Testing the pair occupations of four fermion modes

Let pᵢ = ⟨nᵢ⟩ and pᵢⱼ = ⟨nᵢnⱼ⟩, in percent. Does any state, with any mixture of particle numbers, have these values?
  (a) p₁ = 42, p₂ = 50, p₃ = 68, p₄ = 68, p₁₂ = 28, p₁₃ = 30, p₁₄ = 34, p₂₃ = 20, p₂₄ = 28, p₃₄ = 42
  (b) p₁ = 48, p₂ = 70, p₃ = 32, p₄ = 46, p₁₂ = 42, p₁₃ = 6, p₁₄ = 26, p₂₃ = 24, p₂₄ = 22, p₃₄ = 18
  (c) p₁ = 70, p₂ = 50, p₃ = 40, p₄ = 30, p₁₂ = 35, p₁₃ = 40, p₁₄ = 15, p₂₃ = 5, p₂₄ = 20, p₃₄ = 10
  (d) p₁ = 26, p₂ = 28, p₃ = 44, p₄ = 56, p₁₂ = 2, p₁₃ = 2, p₁₄ = 10, p₂₃ = 12, p₂₄ = 6, p₃₄ = 18

(a) A two-body density matrix must obey the N-representability conditions D, G and Q. Their diagonal parts say that a pair's four outcomes have nonnegative probabilities, pᵢⱼ, pᵢ − pᵢⱼ, pⱼ − pᵢⱼ and 100 − pᵢ − pⱼ + pᵢⱼ:
modes | both | first only | second only | neither
1 2 | 28 | 14 | 22 | 36
1 3 | 30 | 12 | 38 | 20
1 4 | 34 | 8 | 34 | 24
2 3 | 20 | 30 | 48 | 2
2 4 | 28 | 22 | 40 | 10
3 4 | 42 | 26 | 26 | 6
For three modes, the unknown ⟨nᵢnⱼnₖ⟩ cancels between opposite outcomes. All three agree with probability 100 − pᵢ − pⱼ − pₖ + pᵢⱼ + pᵢₖ + pⱼₖ (the T1 condition), and i alone differs with pᵢ − pᵢⱼ − pᵢₖ + pⱼₖ (T2):
modes | agree | each alone differs
1 2 3 | 18 | 4, 32, 46
1 2 4 | 30 | 8, 28, 34
1 3 4 | 28 | 20, 30, 22
2 3 4 | 4 | 44, 34, 18

All pass. But X = −n₁ + n₂ + n₃ + n₄ − 1 is a whole number, so X(X − 1)/2 ≥ 0. As n² = n, its mean in percent would be
  100 + 2p₁ − p₂ − p₃ − p₄ − p₁₂ − p₁₃ − p₁₄ + p₂₃ + p₂₄ + p₃₄ = 100 + 84 − 50 − 68 − 68 − 28 − 30 − 34 + 20 + 28 + 42 = −4,
so no state has these values.

(b) For pairs:
modes | both | first only | second only | neither
1 2 | 42 | 6 | 28 | 24
1 3 | 6 | 42 | 26 | 26
1 4 | 26 | 22 | 20 | 32
2 3 | 24 | 46 | 8 | 22
2 4 | 22 | 48 | 24 | 6
3 4 | 18 | 14 | 28 | 40
For triples:
modes | agree | each alone differs
1 2 3 | 22 | 24, 10, 44
1 2 4 | 26 | 2, 32, 40
1 3 4 | 24 | 34, 34, 8
2 3 4 | 16 | 42, 12, 30

All pass. But X = −n₁ + n₂ − n₃ + n₄ is a whole number, so X(X − 1)/2 ≥ 0. Its mean in percent would be
  p₁ + p₃ − p₁₂ + p₁₃ − p₁₄ − p₂₃ + p₂₄ − p₃₄ = 48 + 32 − 42 + 6 − 26 − 24 + 22 − 18 = −2,
so no state has these values.

(c) For pairs:
modes | both | first only | second only | neither
1 2 | 35 | 35 | 15 | 15
1 3 | 40 | 30 | 0 | 30
1 4 | 15 | 55 | 15 | 15
2 3 | 5 | 45 | 35 | 15
2 4 | 20 | 30 | 10 | 40
3 4 | 10 | 30 | 20 | 40
For triples:
modes | agree | each alone differs
1 2 3 | 20 | 0, 50, 30
1 2 4 | 20 | 40, 10, 30
1 3 4 | 25 | 25, 5, 45
2 3 4 | 15 | 35, 45, 5

All pass, and a mixture of occupations has these values: 15% 0000, 15% 0101, 25% 1010, 10% 1011, 25% 1100, 5% 1101, 5% 1110.

(d) For pairs:
modes | both | first only | second only | neither
1 2 | 2 | 24 | 26 | 48
1 3 | 2 | 24 | 42 | 32
1 4 | 10 | 16 | 46 | 28
2 3 | 12 | 16 | 32 | 40
2 4 | 6 | 22 | 50 | 22
3 4 | 18 | 26 | 38 | 18
For triples:
modes | agree | each alone differs
1 2 3 | 18 | 34, 16, 32
1 2 4 | 8 | 20, 30, 42
1 3 4 | 4 | 32, 34, 30
2 3 4 | 8 | 28, 20, 44

All pass. But X = n₁ + n₂ + n₃ + n₄ − 1 is a whole number, so X(X − 1)/2 ≥ 0. Its mean in percent would be
  100 − p₁ − p₂ − p₃ − p₄ + p₁₂ + p₁₃ + p₁₄ + p₂₃ + p₂₄ + p₃₄ = 100 − 26 − 28 − 44 − 56 + 2 + 2 + 10 + 12 + 6 + 18 = −4,
so no state has these values.